SU(4) electrons at fillings 1/2, 4/5 and 5/2 of the n = 2 Landau level, near a stronger dielectric

Electrons with four degenerate flavours on the infinite plane are confined to the n = 2 Landau level, with ν particles per flux quantum. Lengths are in magnetic lengths ℓ, and energies in e²/ℓ. A half-space with 3 times the host's permittivity begins at distance 0.8, which gives each unit charge an image −0.5. The pair potential is v(r) = 1/r − 0.5/√(r² + 2.56), with transform v̂(k) = 2π(1 − 0.5 exp(−1.6k))/k. The level's form factor is F = 1 − x + (1/8)x², with x = k². We bound ε, the least interaction energy per particle less the uniform mean field, over all flavour states, in this projected model.

Bounds are rounded outwards: lower ones and their terms down, and upper ones (the trial states' energies) up. Gaps and percentages come from the printed numbers.

The guiding centres Rⱼ have a structure factor s = ⟨|Σⱼ exp(ik·Rⱼ)|²⟩/N ≥ 0, averaged over angles and without the mean density's peak. Write x = k² and [f] = ∫s f exp(−x/2) dx. A particle has on average aₘ = 2ν − 2(−1)ᵐ + [Lₘ] ≥ 0 partners of relative angular momentum m, with Laguerre's Lₘ(x). Swapping a pair's flavours gives −(−1)ᵐ, so the SU(4) generators' structure factor, also nonnegative, has moments [Lₘ]′ = 15/2 − (5/4)aₘ for even m and −15/2 + (3/4)aₘ for odd m. Pairs of holes can't be negative in number either, so aₘ ≥ 20 − 40/ν for odd m and 12 − 24/ν for even m. With U = (1 − x + (1/8)x²)² v̂/(4π), ε = ε₀ + [U]/2, where ε₀ = −½∫U exp(−x/2) dx = −0.31682, rounded down. Since s ≥ 0, any W ≤ U has [W] ≤ [U], and any Y ≥ 0 has [Y] ≥ 0. A certificate is a W whose moment the constraints bound from below. Interval arithmetic proves each inequality for all x > 0.

ν = 1/2.
W = 0.0531L₀ + 0.0341L₂ + 0.0519L₄ + 0.0055L₅ = 0.1446 − 0.3033x + 0.4005x²/2 − 0.2626x³/6 + 0.0794x⁴/24 − 0.0055x⁵/120 ≤ U

x | 0.5 | 1.2 | 2.5 | 4 | 7.7 | 10 | 17.4
U | 0.1674 | 0.0002 | 0.1569 | 0.2449 | 0.0906 | 1.931 | 55.09
W | 0.0377 | 0.0001 | 0.0788 | 0.1343 | 0.0903 | 1.870 | 55.08

So [W] = 0.2672 − 0.2892ν + 0.0531a₀ + 0.0341a₂ + 0.0519a₄ + 0.0055a₅, and ε ≥ −0.31682 + 0.06130 = −0.25552.

ν = 4/5.
W = 0.047895L₀ − 0.0000075L₁ + 0.0313575L₂ − 0.0000075L₃ + 0.0469075L₄ + 0.0032225L₅ = 0.1293675 − 0.2664275x + 0.345005x²/2 − 0.2198475x³/6 + 0.06302x⁴/24 − 0.0032225x⁵/120 ≤ U
Y = 0.00002L₀ − 0.00001L₁ + 0.00001L₂ − 0.00001L₃ + 0.00001L₄ − 0.00001L₅ = 0.00001 + 0.00003x − 0.00006x²/2 + 0.00007x³/6 − 0.00004x⁴/24 + 0.00001x⁵/120 ≥ 0

x | 0.5 | 1.2 | 2.5 | 4 | 7.1 | 9.5 | 15 | 26.7
U | 0.1674 | 0.0002 | 0.1569 | 0.2449 | 0.0075 | 1.250 | 25.73 | 389
W | 0.0349 | 0.0001 | 0.0689 | 0.1234 | 0.0074 | 1.061 | 23.82 | 389
Y | 0.00002 | 0.00002 | 0.00002 | 0.0001 | 0.0002 | 0.0005 | 0.0120 | 0.4852

So [W] − [Y]′ = 0.24538 − 0.258735ν + 0.04792a₀ + 0.03137a₂ + 0.04692a₄ + 0.00323a₅, and ε ≥ −0.31682 + 0.01919 = −0.29763.

ν = 5/2. No short certificate was found that gains much.

Upper bounds come from Hartree–Fock states with full flavours and one partly filled. Uniform occupation f of a flavour gives its particles fε₀.

State | ν = 1/2 | ν = 4/5 | ν = 5/2
uniform occupation | −0.1584 | −0.2534 | −0.2851
stripes | −0.2277 (period 6.2) | −0.2769 (period 6.1) | −0.2990 (period 6.2)
triangular Wigner crystal | −0.2104 | −0.2802 (of holes) | −0.2955
triangular crystal of 2-particle bubbles | −0.2187 | −0.2787 (of holes) | −0.2971
triangular crystal of 3-particle bubbles | −0.2264 | −0.2691 (of holes) | −0.2987
triangular crystal of 4-particle bubbles | −0.2249 | – | −0.2984

Optimized lower bounds follow, first from the pair constraints up to a given m, and last with one group of them left out.

Constraints | ν = 1/2 | ν = 4/5 | ν = 5/2 | Time
s ≥ 0 alone | −0.3169 | −0.3169 | −0.3169 | –
m ≤ 1 | −0.3169 | −0.3169 | −0.3169 | 0.2 s
m ≤ 3 | −0.3169 | −0.3169 | −0.3169 | 0.2 s
m ≤ 5 | −0.2555 | −0.2974 | −0.3169 | 0.2 s
m ≤ 7 | −0.2555 | −0.2960 | −0.3169 | 0.1 s
m ≤ 11 | −0.2553 | −0.2959 | −0.3169 | 0.2 s
m ≤ 15 | −0.2553 | −0.2959 | −0.3169 | 0.4 s
m ≤ 19 | −0.2553 | −0.2959 | −0.3169 | 0.4 s
m ≤ 19 without aₘ ≥ 0 | −0.3169 | −0.3169 | −0.3169 | –
m ≤ 19 without the flavour channel | −0.2553 | −0.2959 | −0.3169 | –
m ≤ 19 without hole pairs | – | – | −0.3169 | –

With gaps relative to the best trial energy:
At ν = 1/2, −0.2553 ≤ ε ≤ −0.2277 (12%); at maximal polarization, the pair constraints of the one partly filled flavour give ε ≥ −0.2546.
At ν = 4/5, −0.2959 ≤ ε ≤ −0.2802 (5.6%); at maximal polarization, the pair constraints of the one partly filled flavour give ε ≥ −0.2854.
At ν = 5/2, −0.3169 ≤ ε ≤ −0.2990 (6.0%); at maximal polarization, the pair constraints of the one partly filled flavour give ε ≥ −0.3044.

The first amplitudes at the relaxations' optima are uncertified, and 0 means under 0.0005. They're left out for ν = 5/2.

m | 0 | 1 | 2 | 3 | 4 | 5 | 6 | 7
pseudopotential Vₘ | 0.348 | 0.218 | 0.242 | 0.193 | 0.224 | 0.153 | 0.128 | 0.112
ν = 1/2: aₘ with pair constraints | 0 | 2.19 | 0 | 0.51 | 0 | 0 | 1.93 | 3.36
in the best trial state | 0 | 1.96 | 0 | 1.29 | 0 | 1.61 | 0 | 1.96
ν = 4/5: aₘ with pair constraints | 0 | 3.22 | 0 | 2.94 | 0 | 0.78 | 4.25 | 0
in the best trial state | 0 | 3.00 | 0 | 3.04 | 0 | 3.18 | 0 | 3.35